The saturation field of the spin-3/2 XXZ chain with biquadratic exchange

Each site n ∈ ℤ has a spin Sₙ of length 3/2 (ħ = 1), and

H = H₀ − h Sᶻ_total, with H₀ = Σₙ [SˣₙSˣₙ₊₁ + SʸₙSʸₙ₊₁ + 1.5 SᶻₙSᶻₙ₊₁ − 0.2 (Sₙ·Sₙ₊₁)²].

Bracket h_sat, the least h at which the polarized state is a ground state.

Bounds and percentage ranges are rounded outwards (lower ends down, upper ends up). Excesses come from the printed numbers.

The polarized state has ⟨H₀⟩ = 1.5 × 9/4 − 0.2 × 81/16 = 2.3625 per site. A magnon (one spin lowered by a step) of momentum k costs h + T(k), with T(k) = −3.6 + 2.1 cos k.

With u = cos k, h + T = h + 2.1u − 3.6. This is h − 1.5 at k = 0 and h − 5.7 at k = π. Over all k, the largest root in h occurs at k = π. Below it a magnon lowers the energy, so h_sat ≥ h₁ = 5.7, where h + T = 2.1(u + 1).

N magnons that change H₀ by E prove h_sat ≥ −E/N. A site named twice is lowered twice. On Bloch sums of the magnon pairs S₁S₁, S₁S₂, S₁S₃ and S₁S₄ with momentum 0, H₀ changes by [[−9.6, 2.2√3, 0, 0], [2.2√3, −6.8, 2.1, 0], [0, 2.1, −7.2, 2.1], [0, 0, 2.1, −7.2]], with lowest level at most −12.6007, so h_sat ≥ 6.3003, above h₁. Each row below limits the span from the first magnon to the last, in sites, which cramps the larger N.

N | greatest span | states | momentum | mean span | h_sat ≥ | above h₁?
2 | 48 | 49 | 0 | 0.6 | 6.3074 | yes
3 | 24 | 325 | π | 1.7 | 6.2739 | yes
4 | 12 | 454 | 0 | 6.0 | 6.2861 | yes
5 | 8 | 478 | π | 5.0 | 6.2638 | yes
6 | 6 | 392 | 0 | 4.6 | 6.1219 | yes

The two magnons favour S₁S₁ (55%), S₁S₂ (35%) and S₁S₃ (7.8%), with the rest spread over other configurations.

From above, H is the sum of the translates of

K = Sˣ₁Sˣ₂ + Sʸ₁Sʸ₂ + (3/2) Sᶻ₁Sᶻ₂ − (1/5) (S₁·S₂)² − h[(1/2) (Sᶻ₁ + Sᶻ₂)],

whose polarized state lies below all its states with 1, 2, 3 and 4 magnons beyond h ≈ 5.700, 6.811, 6.396 and 3.405 respectively (no larger number needs more than the highest of these), so h_sat ≤ 6.811. Longer runs of sites, and added terms that cancel between translates, give these upper bounds:

cluster | equal shares | best terms added | excess over 6.3074 | time
S₁S₂ | 6.811 | 6.811 | 8.0% | 0.06 s
S₁S₂S₃ | 8.131 | 6.539 | 3.7% | 0.1 s
S₁…S₄ | 7.728 | 6.422 | 1.8% | 0.3 s

So 6.3074 ≤ h_sat ≤ 6.422, which exceeds h₁ by 10.6 to 12.7%. The lower bound comes from the row with N = 2 and greatest span 48, and the upper from the row S₁…S₄, by separate certificates that are not printed.

With coupling g on (Sₙ·Sₙ₊₁)², and 2, 3 and 4 magnons kept within spans of only 32, 16 and 10 sites, which can understate or hide their binding:

g | h₁ | reached at | from 2 to 4 magnons | best upper bound on S₁…S₄
−0.1 | 6.6 | k = π | not needed | 6.6001
−0.3 | 4.8 | k = π | 6.4883 (N = 3) | 6.6447
−0.4 | 3.9 | k = π | 6.8121 (N = 3) | 6.9349
−0.6 | 2.1 | k = π | 7.5303 (N = 3) | 7.6092
−0.8 | 1.5 | k = 0 | 8.2769 (N = 3) | 8.3340